Stark shift of ethyl isocyanate at 60 kV/cm

Treat ethyl isocyanate (SMILES CCN=C=O), with the dihedral C–C–N–C near 180°, as a rigid rotor with principal axes a, b and c, ignoring nuclear spin and any torsion or inversion (whose tunnelling can average away a component of a real dipole). Its calculated dipole (B3LYP/def2-SVPD) is 3.07 D along the a axis and 0.97 D along the b axis. With no angular momentum about the field, a state is a function of the field's direction n = (x, y, z) in the frame (a, b, c). In GHz, with its rounded rotational constants, a coupling of 0.5034 per D·kV/cm and L = −i n×∇ on the unit sphere,

H = 34.96 L_x² + 2.226 L_y² + 2.149 L_z² − 92.7x − 29.3y.

Bound its lowest eigenvalue E, and how well 60 kV/cm orients the dipole. All claims are about this model, not about experiment.

Bounds, including derived ones and any figure marked "at least", are rounded outwards (lower ones down, upper ones up), and the field term's minimum is rounded down. Gaps and percentages come from the printed bounds.

The field term alone gives E ≥ −97.2203. To use the kinetic energy, take Barta's bound E ≥ min Hψ/ψ with ψ = exp(k·n). The linear part of this local energy is (4.375k_x − 92.7)x + (37.109k_y − 29.3)y, when k_z = 0, and the rest is −34.96(n×k)_x² − 2.226(n×k)_y² − 2.149(n×k)_z². Cancelling the linear part, with k ≈ (21.2, 0.79, 0), proves E ≥ −1022, worse than before. The better choice k = (3.9, 0.5, 0) has

Hψ/ψ ≈ −75.638x − 10.746y − 0.537x² + 8.381xy − 32.686y² − 42.597z².

Add 42.6(x² + y² + z² − 1), which is zero, and complete the squares:

42.06(x + 0.09963y − 0.8991)² + 9.496(y − 0.169)² + 0.00254z² − 76.874.

Done in exact fractions, this gives E ≥ −76.88.

From above, k = (4.4, 0.54, 0) has |⟨n⟩| = coth 2|k| − 1/(2|k|) = 0.8872099, with |k| = 4.433013, and energy (0.8872099/4.433013)(2.1875·4.4² + 18.5545·0.54² − 92.7·4.4 − 29.3·0.54). Hence E ≤ −75.239.

For a convergent ladder, keep the spherical harmonics up to J, and within the rest replace the field term by its minimum, about −97.2203. That lowers H and leaves only shell J + 1 coupled; higher shells lie above 2.149(J + 2)(J + 3) − 97.2203. At J = 0 the coupled levels solve E = −92.7²/[3(−92.85 − E)] − 29.3²/[3(−60.11 − E)], the rest of shell 1 lies at −60.03, and the bound is the least of all these.

J | lower | Ritz (upper) | gap/|E| | time
0 | −119 | 0 | 158% | 6 ms
1 | −111 | −53 | 77% | 4 ms
2 | −100 | −68 | 43% | 4 ms
3 | −85 | −73 | 16% | 5 ms
4 | −76.1 | −75.0 | 1.5% | 8 ms
5 | −75.307 | −75.238 | 0.092% | 8 ms
6 | −75.2682 | −75.2643 | 0.0052% | 10 ms
7 | −75.26644 | −75.26627 | 0.00023% | 20 ms
8 | −75.266375 | −75.266369 | 8.0×10⁻⁶% | 20 ms

So the exponentials miss E by 2.1% from below and 0.036% from above, and the ladder passes them at J = 4 and J = 6. Second-order perturbation theory, −(92.7²/4.375 + 29.3²/37.109)/3 = −662, is too low by at least 580. Harmonic libration about the field, with quanta 20.44 and 31.80, gives half their sum less 97.2203, or −71.1, too high by at least 4.1. Taken alone, the dipole along a gives [−73.672, −73.671] and the dipole along b gives [−7.1721, −7.1720]; their sum is too low by at least 5.5.

E is concave in the field, and its slope against the relative field is −√(92.7² + 29.3²)⟨cos⟩, for the angle between dipole and field. At 59.4 and 60.6 kV/cm it is at least −74.4185 and −76.11483, against at most −75.26636 midway. So (−74.4185 + 75.26636)/0.01 ≤ √(92.7² + 29.3²)⟨cos⟩ ≤ (−75.26636 + 76.11483)/0.01, and for ethyl isocyanate ⟨cos⟩ lies in [0.87210, 0.87273]. The last Ritz state has ⟨n⟩ = (0.88, 0.11, 0), uncertified, for a dipole along (0.954, 0.301, 0). The next eigenvalue of this H, 4.375 above E without a field, lies in [−41.54361, −41.54293] by the last row's matrices, which is 33.7227 to 33.7235 above it.

Gaps and ratios use the printed bounds unless stated. Intermediate decimals and uncertified values are each rounded from full precision. The comparisons with E use the table's best bounds, which are tighter than the worked exponentials'.